A particle in a polyomino of 20 squares

A B C D ·
E F G · ·
H I J · ·
K L M N O
P Q R S T

A to T are unit squares. Bound the lowest eigenvalue λ of the continuum −∇² in the lettered region, with ψ = 0 on its walls. Where is the coarse lower bound's slack?

Bounds are rounded outwards (lower ones down, upper ones up). Gaps come from the printed bounds.

Enlarging the region lowers λ, so the enclosing 5×5 box gives λ ≥ π²(1/25 + 1/25) ≥ 0.7895. Rounding it into a disc of the same area 20 also lowers it (Faber–Krahn), so λ ≥ 2.4048²π/20 ≥ 0.9084. Along a wall-to-wall chord of length ℓ, the kinetic energy is at least π²/ℓ² per unit probability. Summed over the axis-parallel chords through a point, 1/ℓ² is 1/25 + 1/25 = 2/25 in K, L, M, P, Q and R; 1/25 + 1/16 = 41/400 in A, B and C; 1/25 + 1/9 = 34/225 in E, F, G, H, I and J; 1/25 + 1/4 = 29/100 in N, O, S and T; 1/16 + 1 = 17/16 in D. So λ ≥ 2π²/25 ≥ 0.7895.

The inscribed 3×5 rectangle ABCEFGHIJKLMPQR gives λ ≤ 34π²/225 ≤ 1.492. A better trial state mixes the normalized ground states of two rectangles, each extended by zero: u₁ on ABCEFGHIJKLMPQR (3×5, level 1.492) and u₂ on KLMNOPQRST (5×2, level 2.863). Where they overlap, (∫uᵢuⱼ, ∫∇uᵢ·∇uⱼ) is (0.334, 0.264) for u₁u₂. These are rounded to the safe side, and ψ = 5u₁ + u₂ has ∫ψ² ≥ 29.34 and ∫|∇ψ|² ≤ 42.803, so λ ≤ 1.459.

Hersch's method gives each shared edge its own number p, and adds p∫ψ² over that edge to the energy on one side and −p∫ψ² on the other, which changes nothing in total. Each square then separates into intervals with these Robin coefficients at their ends (∞ at walls), and λ is at least the lowest square's level. The table gives each interval's two coefficients and its ground state, with rounded constants and coordinates measured within the square, and adds up the exact levels, each rounded down.

square | x ends: ground state | y ends: ground state | level ≥
A | (∞, −0.61): sin(1.04x) | (−0.9, ∞): sin(0.542(1−y)) | 1.082 + 0.294 = 1.376
B | (0.61, 0.54): cos(1.02x − 0.54) | (−0.89, ∞): sin(0.568(1−y)) | 1.046 + 0.322 = 1.368
C | (−0.54, 2.93): sin(0.666(1−x) + 0.22) | (−0.67, ∞): sin(0.963(1−y)) | 0.443 + 0.927 = 1.370
D | (−2.93, ∞): sinh(2.91(1−x)) | (∞, ∞): sin(πy) | −8.485 + 9.869 = 1.384
E | (∞, −0.63): sin(1.02x) | (−0.26, 0.9): sin(0.577(1−y) + 0.57) | 1.031 + 0.333 = 1.364
F | (0.63, 0.56): cos(1.04x − 0.54) | (−0.29, 0.89): sin(0.533(1−y) + 0.54) | 1.079 + 0.283 = 1.362
G | (−0.56, ∞): sin(1.10(1−x)) | (−0.3, 0.67): sin(0.388(1−y) + 0.52) | 1.209 + 0.150 = 1.359
H | (∞, −0.65): sin(0.990x) | (0.14, 0.26): cos(0.620y − 0.22) | 0.979 + 0.383 = 1.362
I | (0.65, 0.46): cos(1.00x − 0.57) | (0.09, 0.29): cos(0.600y − 0.15) | 1.008 + 0.359 = 1.367
J | (−0.46, ∞): sin(1.21(1−x)) | (−0.3, 0.3): exp(−0.3y) | 1.455 − 0.090 = 1.365
K | (∞, −0.68): sin(0.949x) | (0.83, −0.14): cos(0.681y − 0.88) | 0.900 + 0.463 = 1.363
L | (0.68, 0.28): cos(0.927x − 0.63) | (0.78, −0.09): cos(0.708y − 0.83) | 0.858 + 0.500 = 1.358
M | (−0.28, 1.38): sin(0.719(1−x) + 0.48) | (0.63, 0.3): cos(0.918y − 0.60) | 0.517 + 0.842 = 1.359
N | (−1.38, 1.29): cosh(1.39(1−x) + 1.7) | (0.45, ∞): sin(1.81(1−y)) | −1.922 + 3.290 = 1.368
O | (−1.29, ∞): sinh(0.960(1−x)) | (−0.09, ∞): sin(1.51(1−y)) | −0.923 + 2.284 = 1.361
P | (∞, −0.69): sin(0.935x) | (∞, −0.83): sin(0.702y) | 0.874 + 0.492 = 1.366
Q | (0.69, 0.15): cos(0.854x − 0.68) | (∞, −0.78): sin(0.795y) | 0.728 + 0.631 = 1.359
R | (−0.15, 0.64): cos(0.581x + 0.25) | (∞, −0.63): sin(1.02y) | 0.337 + 1.031 = 1.368
S | (−0.64, 1.39): sinh(0.334(1−x) + 0.25) | (∞, −0.45): sin(1.22y) | −0.112 + 1.479 = 1.367
T | (−1.39, ∞): sinh(1.12(1−x)) | (∞, 0.09): sin(1.63y) | −1.266 + 2.644 = 1.378

Hence λ ≥ 1.358, set by L. Subdividing tightens this. Each row below uses the optimal p on its grid for the lower bound, and Rayleigh–Ritz with piecewise biquadratic functions for the upper one. Graded parts grow as 1:3:5:… from both ends.

parts per side | numbers p | functions | lower | upper | gap/upper | time
1 | 29 | 59 | 1.363 | 1.406 | 3.1% | 6 ms
2 equal | 138 | 277 | 1.381 | 1.401 | 1.4% | 20 ms
4 equal | 596 | 1193 | 1.3909 | 1.3996 | 0.62% | 40 ms
8 equal | 2472 | 4945 | 1.3953 | 1.3990 | 0.26% | 0.2 s
8 graded | 2472 | 4945 | 1.3966 | 1.3987 | 0.15% | 0.2 s
16 graded | 10064 | 20129 | 1.39805 | 1.39863 | 0.041% | 0.9 s

The certificate's 1.358 closes 92% of the gap between Faber–Krahn's 0.9084 and the upper bound 1.39863.

With undivided squares, the best p makes all 20 levels equal, and their Lagrange multipliers act as probabilities. On the best trial state the 20 inequalities have a total slack of 1.39863 − 1.363 ≈ 0.036. The shares, uncertified, are:

square | multiplier | trial probability | slack
I | 20.8% | 21.2% | 1.3%
L | 16.7% | 17.0% | 1.7%
F | 11.9% | 12.6% | 0.2%
M | 10.6% | 9.2% | 66.1%
J | 7.8% | 7.7% | 10.7%
H | 6.1% | 6.5% | <0.1%
K | 4.5% | 4.8% | <0.1%
G | 4.0% | 4.2% | 0.8%
E | 3.7% | 3.9% | <0.1%
Q | 3.6% | 3.7% | 0.2%
R | 3.1% | 2.7% | 2.0%
B | 2.1% | 2.3% | <0.1%
P | 0.9% | 1.0% | <0.1%
N | 1.4% | 0.9% | 9.1%
C | 0.9% | 0.9% | 6.3%
A | 0.7% | 0.7% | <0.1%
S | 1.0% | 0.6% | 0.7%
D | <0.1% | <0.1% | 0.8%
the other two together | 0.2% | 0.1% | 0.1%